²⁰Ne in the d5/2–s1/2–d3/2 shell model with a surface delta force, spin 2

²⁰Ne is modelled as two protons and two neutrons outside an inert ¹⁶O core, in the finite basis of the orbits 0d5/2, 1s1/2 and 0d3/2 at ε = 0, 0.9 and 5.1 MeV. They interact only through the surface delta force −4πA δ(Ω₁₂), with all radial integrals set to 1 and A = 0.7 MeV. Bound E, the lowest of the 143 levels with spin I = 2.

Bounds are rounded outwards (lower ones down, upper ones up). Gaps come from the printed numbers, and each set of other percentages is rounded to sum to 100%, counting any unlisted rest.

Diagonal elements of the interaction V, in MeV:
d5/2–d5/2, J = 0…5: −2.10, −1.14, −0.48, −0.64, −0.20, −1.00
d5/2–s1/2, J = 2, 3: −0.56, −1.40 (T = 0) and −0.84, 0 (T = 1)
d5/2–d3/2, J = 1…4: −2.52, −1.00, −0.52, −1.00 (T = 0) and 0, −0.24, 0, −0.80 (T = 1)
s1/2–s1/2, J = 0, 1: −0.70, −0.70
s1/2–d3/2, J = 1, 2: −1.40, −0.84 (T = 0) and 0, −0.56 (T = 1)
d3/2–d3/2, J = 0…3: −1.40, −0.84, −0.28, −0.84
Between J = 0 pairs in d5/2, s1/2, d3/2, V ≈ [−2.10, −1.21, −1.71; −1.21, −0.70, −0.99; −1.71, −0.99, −1.40].

Average over all determinants of protons (d5/2)², neutrons (d5/2)². Pair counts times means of the unrounded V, isospin 0 then 1, are (7/3)·(−0.900) + (11/3)·(−0.420) for d5/2–d5/2. With Σε = 0, this centroid, taken without regard to spin, is −3.64.

H is the sum over 6 pairs of V + (ε₁ + ε₂)/3, whose lowest eigenvalues, with their (J, T), are at least −3.395 (0, 1), −3.164 (1, 0), −2.045 (3, 0) and −1.655 (2, 1). So E ≥ 6·(−3.395) ≥ −20.37. By Yang's bound one pair state holds at most 4·22/(2·24) = 11/6 pairs, so filling the multiplets gives E ≥ (11/2)·(−3.395) + (1/2)·(−3.164) ≥ −20.26.

Minimizing ⟨H⟩ over two-body density matrices that obey necessary conditions gives a lower bound. Coupled to good angular momentum, the matrix has 63 entries, with ⟨I²⟩ = 6 (which fixes the spin only on average). D, Q and G require ⟨O†O⟩ ≥ 0 for O = aa, a†a† and a†a, and T1 and T2 require ⟨O†O + OO†⟩ ≥ 0 for a†a†a† and a†a†a, in blocks labelled by the rank and isospin of O. Where a row's optimum clearly violates a block not yet imposed, one is named.
conditions | blocks, largest size | E ≥ | gap | violated eigenvalue | time
D | 10, 5 | −15.36 | 55% | G(0, 1): −0.41 | 20 ms
DQ | 20, 5 | −15.36 | 55% | G(0, 1): −0.41 | 50 ms
DG | 22, 8 | −12.65 | 19% | T2(1/2, 1/2): −0.047 | 80 ms
DQG | 32, 8 | −12.65 | 19% | T2(1/2, 1/2): −0.047 | 0.1 s
+T1 | 45, 22 | −12.65 | 19% | T2(1/2, 1/2): −0.047 | 0.2 s
+T2 | 60, 66 | −12.06 | 11% | – | 1 s
From above, diagonalization (497 states, 20 ms) gives −11.20. So −12.06 ≤ E ≤ −11.20 MeV, with the lower bound from the +T2 row, whose own certificate isn't printed. Gaps to that upper bound are shares of 7.56 MeV, the trial state's gain below the centroid.

In the trial state, the DQG certificate's squares make up its gap of 1.45 MeV (G 93%, D 7%). Of its 12 G blocks, these matter most. Listed, from unrounded values, are the lowest eigenvalue at the DQ optimum, the MeV lost if the block is dropped, its squares' value in the trial state, and the main transitions in its leading square.
block | eigenvalue | loss | value | transitions
(0, 1) | −0.41 | 0.56 | 0.003 | 46% d5/2→d5/2, 40% d3/2→d3/2, 14% s1/2→s1/2
(1, 0) | −0.08 | 0.18 | 0.37 | 53% d3/2→d3/2, 37% d3/2→d5/2, 5% s1/2→s1/2
(1, 1) | −0.01 | 0.12 | 0.11 | 50% d3/2→d5/2, 21% d5/2→d5/2, 13% d3/2→d3/2
(2, 0) | −0.26 | 0.091 | 0.43 | 63% d3/2→s1/2, 14% s1/2→d5/2, 12% s1/2→d3/2
(3, 0) | −0.15 | 0.054 | 0.42 | 47% d3/2→d5/2, 20% d3/2→d3/2, 16% d5/2→d5/2

The orbits' occupations (uncertified), and the number of pairs in the fullest J = 0 isotriplet:
optimum | d5/2 | s1/2 | d3/2 | pairs
DQ | 2.55 | 0.83 | 0.62 | <0.001
DQG | 2.91 | 0.82 | 0.27 | 2.07
+T1 | 2.91 | 0.82 | 0.27 | 2.07
+T2 | 2.82 | 0.88 | 0.31 | 1.35
diagonalization | 2.65 | 1.04 | 0.31 | 0.90

The lowest level of each of these spins, with the same H, has these two lower bounds and upper bound:
I | DQG | +T2 | E ≤
0 | −13.13 | −12.61 | −12.42
2 | −12.65 | −12.06 | −11.20
4 | −11.12 | −10.49 | −9.05
6 | −8.50 | −7.73 | −5.92
8 | −4.68 | −3.57 | −3.55
Above the I = 0 level, I = 2 lies at 0.36 to 1.41, I = 4 lies at 1.93 to 3.56 and I = 6 lies at 4.69 to 6.69 MeV, and I = 8 lies above it too. A mixture of the I = 0 and 8 trial states has the same ⟨I²⟩ as I = 2 and an energy of at most −11.68, so no further positivity condition could lift that spin's bound above that energy.